Which occupied and virtual blocks of T1 and T2 matter: 10 electrons in 7 orbitals of methyl nitrite with its O2–N–O4 angle at 80°

Methyl nitrite (CH₃NO₂, SMILES CON=O, with its heavy atoms numbered from the left), with its O2–N–O4 angle set to 80°. Bond lengths in Å: O2–N 1.33; N–O4 1.20. We keep 10 electrons in 7 localized RHF/6-31G orbitals, and freeze the other 22. Filled in the mean field: 1 = σ(O2–N), 2 = s(O4), 3 = p(O2), 4 = π(N–O4), 5 = sp(N). Empty: 6 = π*(N–O4), 7 = σ*(O2–N).

H = Σ h_pq E_pq + ½ Σ (pq|rs)(E_pq E_rs − δ_qr E_ps), where E_pq = a_p†a_q + b_p†b_q, and a and b annihilate up and down electrons. Our bounds are for this finite model, defined by these rounded integrals, with h_pq = h_qp, (pq|rs) = (qp|rs) = (rs|pq) and all others zero. Repulsion integrals under 10 were replaced by their mean field. All energies are in millihartree.
h11 = −5296, h22 = −4851, h33 = −4354, h44 = −4617, h55 = −4599, h66 = −4432, h77 = −4423, h12 = 23, h15 = −208, h17 = 127, h25 = 47, h27 = −14, h34 = −168, h36 = −78, h46 = −72, h57 = 175
(11|11) = 746, (11|22) = 328, (11|33) = 595, (11|44) = 403, (11|55) = 485, (11|66) = 483, (11|77) = 708, (22|22) = 874, (22|33) = 303, (22|44) = 600, (22|55) = 293, (22|66) = 488, (22|77) = 333, (33|33) = 721, (33|44) = 328, (33|55) = 326, (33|66) = 381, (33|77) = 571, (44|44) = 589, (44|55) = 431, (44|66) = 540, (44|77) = 423, (55|55) = 801, (55|66) = 555, (55|77) = 551, (66|66) = 582, (66|77) = 519, (77|77) = 723
(13|13) = 38, (15|15) = 29, (16|16) = 16, (17|17) = 204, (24|24) = 83, (26|26) = 52, (34|34) = 13, (36|36) = 51, (37|37) = 25, (45|45) = 32, (46|46) = 170, (47|47) = 10, (56|56) = 73, (57|57) = 55, (67|67) = 24
(11|12) = −16, (11|15) = 32, (11|17) = 37, (11|34) = 21, (11|36) = −34, (11|46) = 85, (11|57) = −64, (22|17) = −17, (22|27) = 14, (22|34) = −41, (22|36) = 44, (22|46) = −203, (33|12) = −11, (33|17) = 153, (33|36) = −110, (33|46) = 31, (33|57) = −49, (44|17) = −67, (44|25) = −10, (44|36) = 55, (44|46) = −77, (55|15) = 10, (55|17) = −157, (55|34) = 45, (55|36) = 64, (55|46) = 157, (55|57) = 28, (66|15) = 14, (66|17) = −94, (66|34) = 16, (66|36) = 52, (66|46) = 34, (77|12) = −13, (77|15) = 22, (77|34) = 23, (77|36) = −22, (77|46) = 103, (77|57) = −44
(13|37) = 23, (13|56) = 14, (13|67) = −19, (14|16) = 11, (14|56) = 12, (14|67) = −13, (15|17) = −21, (15|46) = 12, (15|57) = −35, (16|37) = −10, (16|45) = 10, (16|47) = −11, (16|56) = 15, (16|67) = −15, (17|34) = −25, (17|36) = −78, (17|46) = −52, (17|57) = −12, (23|24) = −15, (23|26) = 12, (24|26) = −64, (26|56) = −11, (34|46) = 41, (35|45) = 12, (35|56) = 18, (36|57) = 10, (45|56) = 47, (45|67) = −11, (47|56) = −10, (47|67) = 14, (56|67) = −17

We want the energy E of the lowest singlet to within 0.2, using only some blocks of the three-index conditions. A block takes each factor from one class of the mean field's orbitals: occupied (o), {1,2,3,4,5}; virtual (v), {6,7}. The variational 2-RDM (two-electron reduced density matrix) lower bound, or bootstrap, is a semidefinite program. Its unknowns are the one- and two-body moments (expectation values), and it minimizes ⟨H⟩ under conditions that the true state meets. The moments that it finds, the minimizer, need not be those of any state. They can be taken real, and averaged over spin rotations and the changes of orbitals' signs that leave H unchanged. We start with the sum rules ⟨N⟩ = 10, ⟨E_pq N⟩ = 10⟨E_pq⟩ and ⟨S²⟩ = 0, and with ⟨O†O⟩ ≥ 0 for every O that removes two electrons (the P condition), adds two (Q) or moves one (G). At each step we try further conditions, shortlist them, and from that list keep the cheapest that meets the target, or else the cheapest that gains at least nine tenths as much as the best. A new block can be a matrix of its own, or share one with other blocks, which adds the entries between them. If it joins the last matrix that we kept, we count only the rise in cost.

For orbital 1, say, α1 = a1†a1, β1 = b1†b1, α1′ = 1 − α1, n1 = E11, m1 = 2 − n1, S1 is its spin, and z1 projects on zero occupation. A configuration lists the number of electrons in each orbital. The upper bound comes from a trial state, here the lowest singlet eigenvector, at −27808.602. Its main configurations, with their weights rounded down, are 2222200 92.3%, 2220220 3.8%, 0222202 0.85%, 1212211 0.78%, 2211220 0.40%, 2221210 0.28%. Numbers are computed in floating point unless they are called proved. Proved bounds are rounded outwards. Unproved energies and gains can be off by 1 in their last digit, as we round them so that they add up. Working uses the printed numbers, an expectation value given without working uses the unrounded moments, and a 0 may be a small number rounded.

Step 1. P, Q and G give −27812.119, which leaves a gap of 3.517. We show a few of the moments, rounded, in units of 10⁻⁴. We mostly pick ones that differ a lot from the trial state's, or that a test below depends on.
moment | meaning | trial state | minimizer
n6 | electrons in π*(N–O4) | 1162 | 1242
m1n7 | holes in σ(O2–N) times electrons in σ*(O2–N) | 483 | 535
m3m5 | holes in p(O2) times holes in sp(N) | 14 | 72
n6n7 | electrons in π*(N–O4) times electrons in σ*(O2–N) | 160 | 286
E51² | a pair from σ(O2–N) to sp(N) | 61 | 91
E71² | a pair from σ(O2–N) to σ*(O2–N) | −1862 | −1949
E61E74 | electrons from σ(O2–N) to π*(N–O4) and from π(N–O4) to σ*(O2–N) | −54 | 296
Against the trial state, the minimizer changes the terms of H that move no electrons by +6.42. Among the others, it saves most on moving a pair from σ(O2–N) to σ*(O2–N) (−1.79), then two electrons from σ(O2–N) and π(N–O4) to π*(N–O4) and σ*(O2–N) (−1.30), then a pair from sp(N) to σ*(O2–N) (−1.26).

To find the numbered tests, we scan thousands of simple three-index inequalities at the minimizer, and pick a few that it breaks, favouring short ones with a large estimated gain.

Erdahl's T2 condition is ⟨O†O + OO†⟩ ≥ 0 for any sum O of products of a creator followed by two annihilators. The three-body terms cancel.
(1) This tests the amplitude for moving a pair from π*(N–O4) to σ*(O2–N) with the T2 operators u = b4†a1a7, v = b6†a1a7 and w = b7†a1a6, writing (u,v) for ⟨u†v + vu†⟩.
(u,u) = ⟨α1β4′α7 + α1′β4α7′⟩ = ⟨½ m1 − ¼ m1m4 − ¼ m1n7 + ¼ m4n7 + ⅓ S1·S4 + ⅓ S1·S7 + ⅓ S4·S7⟩ = ½(319) − ¼(62) − ¼(535) + ¼(71) + ⅓(−17) + ⅓(−77) + ⅓(2) ≈ −2.7, which is already impossible
(v,v) = ⟨α1β6′α7 + α1′β6α7′⟩ = ⟨½ n7 + ¼ m1n6 − ¼ m1n7 − ¼ n6n7 + ⅓ S1·S6 + ⅓ S1·S7 + ⅓ S6·S7⟩ = ½(385) + ¼(178) − ¼(535) − ¼(286) + ⅓(25) + ⅓(−77) + ⅓(−41) = 0.75
(w,w) = ⟨α1α6β7′ + α1′α6′β7⟩ = ⟨½ n6 − ¼ m1n6 + ¼ m1n7 − ¼ n6n7 + ⅓ S1·S6 + ⅓ S1·S7 + ⅓ S6·S7⟩ = ½(1242) − ¼(178) + ¼(535) − ¼(286) + ⅓(25) + ⅓(−77) + ⅓(−41) ≈ 608
(u,v) = ⟨b6†b4α1′ − b6†b4α7⟩ = ⟨⅓ E64m1 − ⅓ E64n7 − ⅙ E61E14 − ⅙ E74E67⟩ = ⅓(11) − ⅓(11) − ⅙(−5) − ⅙(−10) = 2.5
(u,w) = ⟨−a7†b7†b4a6⟩ = ⟨−½ E74E76⟩ = −½(−22) = 11
(v,w) = ⟨−a7†b7†b6a6⟩ = ⟨−½ E76²⟩ = −½(80) = −40
For O = 14u − 12v − w, (O,O) = 196(−2.7) + 144(0.75) + 608 − 336(2.5) − 28(11) + 24(−40) ≈ −1921, which is impossible. The trial state gives 2908.

T1 is like T2, but for products of three annihilators.
(2) This tests the amplitude for moving an electron from σ(O2–N) to sp(N) with the T1 operators u = a1b1a7, v = a1a5b7 and w = a5b5a7.
(u,u) = ⟨α1β1α7 + α1′β1′α7′⟩ = ⟨½ n7 + z1 − ½ m1n7⟩ = ½(385) + 100 − ½(535) = 25
(v,v) = ⟨α1α5β7 + α1′α5′β7′⟩ = ⟨½ n7 + ¼ m1m5 − ¼ m1n7 − ¼ m5n7 + ⅓ S1·S5 − ⅓ S1·S7 − ⅓ S5·S7⟩ = ½(385) + ¼(27) − ¼(535) − ¼(134) + ⅓(1) − ⅓(−77) − ⅓(−12) = 62
(w,w) = ⟨α5β5α7 + α5′β5′α7′⟩ = ⟨½ n7 + z5 − ½ m5n7⟩ = ½(385) + 49 − ½(134) = 174.5
(u,v) = ⟨−a5†b7†b1a7⟩ = ⟨−⅙ E51n7 − ⅓ E71E57⟩ = −⅙(95) − ⅓(−128) ≈ 26.8
(u,w) = ⟨a5†b5†b1a1⟩ = ⟨½ E51²⟩ = ½(91) = 45.5
(v,w) = ⟨a7†b5†b7a1⟩ = ⟨⅙ E51n7 + ⅓ E71E57⟩ = ⅙(95) + ⅓(−128) ≈ −26.8
For O = 6u − 3v − 2w, (O,O) = 36(25) + 9(62) + 4(174.5) − 36(26.8) − 24(45.5) + 12(−26.8) ≈ −222, which is impossible. The trial state gives 428.

A condition's cost is its number of Lagrange multipliers: one for an equation or inequality, and r(r + 1)/2 for each spin block with r rows, which makes 3724 for P, Q and G. Its least eigenvalue is that of its matrix at the current minimizer, in the moments' units, with a row for each distinct product of operators. Its gain is the rise in the bound when we add it and solve again.
condition | cost | least eigenvalue | gain
T1 on ooo | 875 | 9272 | 0.000
T1 on oov | 1485 | −9.6 | 0.148
T1 on ovv | 225 | 9.9 | 0.000
T1 on vvv | 3 | 9232 | 0.000
T2 on o†oo | 9150 | −9.8 | 0.150
T2 on o†ov | 6325 | −15 | 0.902
T2 on o†vv | 225 | 9203 | 0.000
T2 on v†oo | 1485 | 9207 | 0.000
T2 on v†ov | 1030 | −10 | 0.206
T2 on v†vv | 39 | 40 | 0.000
We keep T2 on o†ov, and the gap falls to 2.615.

Step 2. The unit is now 10⁻⁵.
moment | meaning | trial state | minimizer
n6 | electrons in π*(N–O4) | 11618 | 12357
m1n7 | holes in σ(O2–N) times electrons in σ*(O2–N) | 4828 | 5277
n6n7 | electrons in π*(N–O4) times electrons in σ*(O2–N) | 1597 | 2451
E71² | a pair from σ(O2–N) to σ*(O2–N) | −18618 | −19225
E75² | a pair from sp(N) to σ*(O2–N) | −5894 | −7716

(3) This tests the amplitude for moving an electron from σ(O2–N) to sp(N) with the T2 operators u = b6†a1a7, v = b4†a1a7 and w = b6†a5a7.
(u,u) = ⟨α1β6′α7 + α1′β6α7′⟩ = ⟨½ n7 + ¼ m1n6 − ¼ m1n7 − ¼ n6n7 + ⅓ S1·S6 + ⅓ S1·S7 + ⅓ S6·S7⟩ = 72
(v,v) = ⟨α1β4′α7 + α1′β4α7′⟩ = ⟨½ m1 − ¼ m1m4 − ¼ m1n7 + ¼ m4n7 + ⅓ S1·S4 + ⅓ S1·S7 + ⅓ S4·S7⟩ = 34
(w,w) = ⟨α5β6′α7 + α5′β6α7′⟩ = ⟨½ n7 + ¼ m5n6 − ¼ m5n7 − ¼ n6n7 + ⅓ S5·S6 + ⅓ S5·S7 + ⅓ S6·S7⟩ = 1332
(u,v) = ⟨b6†b4α1′ − b6†b4α7⟩ = ⟨⅓ E64m1 − ⅓ E64n7 − ⅙ E61E14 − ⅙ E74E67⟩ = 49
(u,w) = ⟨−a5†a1β6 + a5†a1α7⟩ = ⟨−⅓ E51n6 + ⅙ E51n7 − ⅙ E61E56 − ⅙ E71E57⟩ = 306
(v,w) = ⟨−a1†b6†b4a5⟩ = ⟨−⅙ E14E65 − ⅓ E64E15⟩ = −5
For O = 5u − 4v − w, (O,O) = 25(72) + 16(34) + 1332 − 40(49) − 10(306) + 8(−5) = −1384, which is impossible. The trial state gives 3503.

From here on we list a block on its own only if its least eigenvalue is negative, and among the six lowest for single blocks. We try only a few shared matrices: up to five that add a block to the last matrix that we kept and, from step 3, up to two that pair new blocks of the other type, T1 or T2. Where there are more to choose from, we compare their least eigenvalues, and favour low ones. We solve with 14 conditions, and list 8.
condition | cost | least eigenvalue | gain
T1 on oov | 1485 | −4.9 | 0.000
T2 on o†oo | 9150 | −14 | 0.006
T2 on v†ov | 1030 | −34 | 0.009
T2 on o†ov and o†oo in one matrix | 24150 | −120 | 0.646
T2 on o†ov and o†vv in one matrix | 2475 | −29 | 0.070
T2 on o†ov and v†oo in one matrix | 7485 | −67 | 0.399
T2 on o†ov and v†ov in one matrix | 6030 | −134 | 0.492
T2 on o†ov and v†vv in one matrix | 939 | −18 | 0.024
The last addition has cut the gain of T1 on oov from 0.148 to 0.000. We keep T2 on o†ov and o†oo in one matrix, and the gap falls to 1.969.

Step 3. The unit is now 10⁻⁴.
moment | meaning | trial state | minimizer
m3 | holes in p(O2) | 227 | 254
n6 | electrons in π*(N–O4) | 1162 | 1222
n6n7 | electrons in π*(N–O4) times electrons in σ*(O2–N) | 160 | 217
E71² | a pair from σ(O2–N) to σ*(O2–N) | −1862 | −1904
E71E63 | electrons from σ(O2–N) to σ*(O2–N) and from p(O2) to π*(N–O4) | 1686 | 1748

We solve with 14 conditions, and list 6.
condition | cost | least eigenvalue | gain
T2 on o†ov, o†oo and o†vv in one matrix | 5225 | −2.8 | 0.100
T2 on o†ov, o†oo and v†oo in one matrix | 14735 | −9.6 | 0.683
T2 on o†ov, o†oo and v†ov in one matrix | 12030 | −9.4 | 0.453
T2 on o†ov, o†oo and v†vv in one matrix | 2039 | −2.0 | 0.060
T1 on ooo and ovv in one matrix | 1950 | −5.6 | 0.067
T1 on oov and ovv in one matrix | 2810 | −4.1 | 0.016
We keep T2 on o†ov, o†oo and v†oo in one matrix, and the gap falls to 1.286.

Step 4.
moment | meaning | trial state | minimizer
m3 | holes in p(O2) | 227 | 248
n6 | electrons in π*(N–O4) | 1162 | 1203
m1n7 | holes in σ(O2–N) times electrons in σ*(O2–N) | 483 | 507
E71² | a pair from σ(O2–N) to σ*(O2–N) | −1862 | −1906
E64n7 | an electron from π(N–O4) to π*(N–O4), times electrons in σ*(O2–N) | 36 | 9
Against the trial state, the minimizer changes the terms of H that move no electrons by +3.81. Among the others, it saves most on moving a pair from σ(O2–N) to σ*(O2–N) (−0.89), then two electrons from σ(O2–N) and p(O2) to π*(N–O4) and σ*(O2–N) (−0.81), then an electron from σ(O2–N) to σ*(O2–N) (−0.77).

(4) This tests the amplitude for moving an electron from π(N–O4) to π*(N–O4) with the T2 operators u = b4†a1a7, v = b6†a1a7 and w = b6†a5a7.
(u,u) = ⟨α1β4′α7 + α1′β4α7′⟩ = ⟨½ m1 − ¼ m1m4 − ¼ m1n7 + ¼ m4n7 + ⅓ S1·S4 + ⅓ S1·S7 + ⅓ S4·S7⟩ = 3
(v,v) = ⟨α1β6′α7 + α1′β6α7′⟩ = ⟨½ n7 + ¼ m1n6 − ¼ m1n7 − ¼ n6n7 + ⅓ S1·S6 + ⅓ S1·S7 + ⅓ S6·S7⟩ = 15
(w,w) = ⟨α5β6′α7 + α5′β6α7′⟩ = ⟨½ n7 + ¼ m5n6 − ¼ m5n7 − ¼ n6n7 + ⅓ S5·S6 + ⅓ S5·S7 + ⅓ S6·S7⟩ = 138
(u,v) = ⟨b6†b4α1′ − b6†b4α7⟩ = ⟨⅓ E64m1 − ⅓ E64n7 − ⅙ E61E14 − ⅙ E74E67⟩ = 8
(u,w) = ⟨−a1†b6†b4a5⟩ = ⟨−⅙ E14E65 − ⅓ E64E15⟩ = −1
(v,w) = ⟨−a5†a1β6 + a5†a1α7⟩ = ⟨−⅓ E51n6 + ⅙ E51n7 − ⅙ E61E56 − ⅙ E71E57⟩ = 30
For O = 6u − 4v + w, (O,O) = 36(3) + 16(15) + 138 − 48(8) + 12(−1) − 8(30) = −150, which is impossible. The trial state gives 300.

We solve with 12 conditions, and list 5.
condition | cost | least eigenvalue | gain
T2 on o†ov, o†oo, v†oo and o†vv in one matrix | 6325 | −6.1 | 0.146
T2 on o†ov, o†oo, v†oo and v†ov in one matrix | 14430 | −9.3 | 0.544
T2 on o†ov, o†oo, v†oo and v†vv in one matrix | 2479 | −2.9 | 0.254
T1 on oov and ovv in one matrix | 2810 | −2.6 | 0.006
T1 on ooo and ovv in one matrix | 1950 | −1.3 | 0.004
We keep T2 on o†ov, o†oo, v†oo and v†ov in one matrix, and the gap falls to 0.742.

Step 5.
moment | meaning | trial state | minimizer
m3 | holes in p(O2) | 227 | 242
n6 | electrons in π*(N–O4) | 1162 | 1182
n7 | electrons in σ*(O2–N) | 340 | 352
E71² | a pair from σ(O2–N) to σ*(O2–N) | −1862 | −1889
E71E63 | electrons from σ(O2–N) to σ*(O2–N) and from p(O2) to π*(N–O4) | 1686 | 1738

We solve with 10 conditions, and list 4.
condition | cost | least eigenvalue | gain
T2 on o†ov, o†oo, v†oo, v†ov and o†vv in one matrix | 7225 | −5.5 | 0.386
T2 on o†ov, o†oo, v†oo, v†ov and v†vv in one matrix | 2839 | −2.8 | 0.442
T1 on ooo and ovv in one matrix | 1950 | −1.0 | 0.008
T1 on oov and ovv in one matrix | 2810 | 3.2 | 0.000
We keep T2 on o†ov, o†oo, v†oo, v†ov and v†vv in one matrix, and the gap falls to 0.300.

Step 6.
moment | meaning | trial state | minimizer
m3 | holes in p(O2) | 227 | 235
n6 | electrons in π*(N–O4) | 1162 | 1173
n7 | electrons in σ*(O2–N) | 340 | 346
n6n7 | electrons in π*(N–O4) times electrons in σ*(O2–N) | 160 | 169
E71E63 | electrons from σ(O2–N) to σ*(O2–N) and from p(O2) to π*(N–O4) | 1686 | 1705

We solve with 8 conditions, and list 3.
condition | cost | least eigenvalue | gain
T2 on o†ov, o†oo, v†oo, v†ov, v†vv and o†vv in one matrix | 7395 | −2.9 | 0.138
T1 on ooo and ovv in one matrix | 1950 | 0.46 | 0.000
T1 on oov and ovv in one matrix | 2810 | 1.7 | 0.000
We keep T2 on o†ov, o†oo, v†oo, v†ov, v†vv and o†vv in one matrix, and the gap falls to 0.162.

T2′ extends T2 by letting each of its two squares add its own single annihilators, on any of the same orbitals, to O.
These six additions cost 69874, and meet the target. For comparison, P, Q and G would leave 2.875 with all of T1 at a cost of 6958, or 0.162 with all of T2′ at a cost of 74781.

For the conditions that we kept, the Lagrange multipliers write H as a constant plus terms with nonnegative expectation values (a sum-of-squares certificate, too long to print). Rounding them and the trial state, checking in exact arithmetic and rounding the result outwards proves −27808.764 ≤ E ≤ −27808.601.
Evaluating the certificate in the trial state shows where the remaining gap is, rounded so as to add up: 0.006 in Q and 0.156 in T2 on o†ov, o†oo, v†oo, v†ov, v†vv and o†vv in one matrix. The other conditions have under 0.001 each.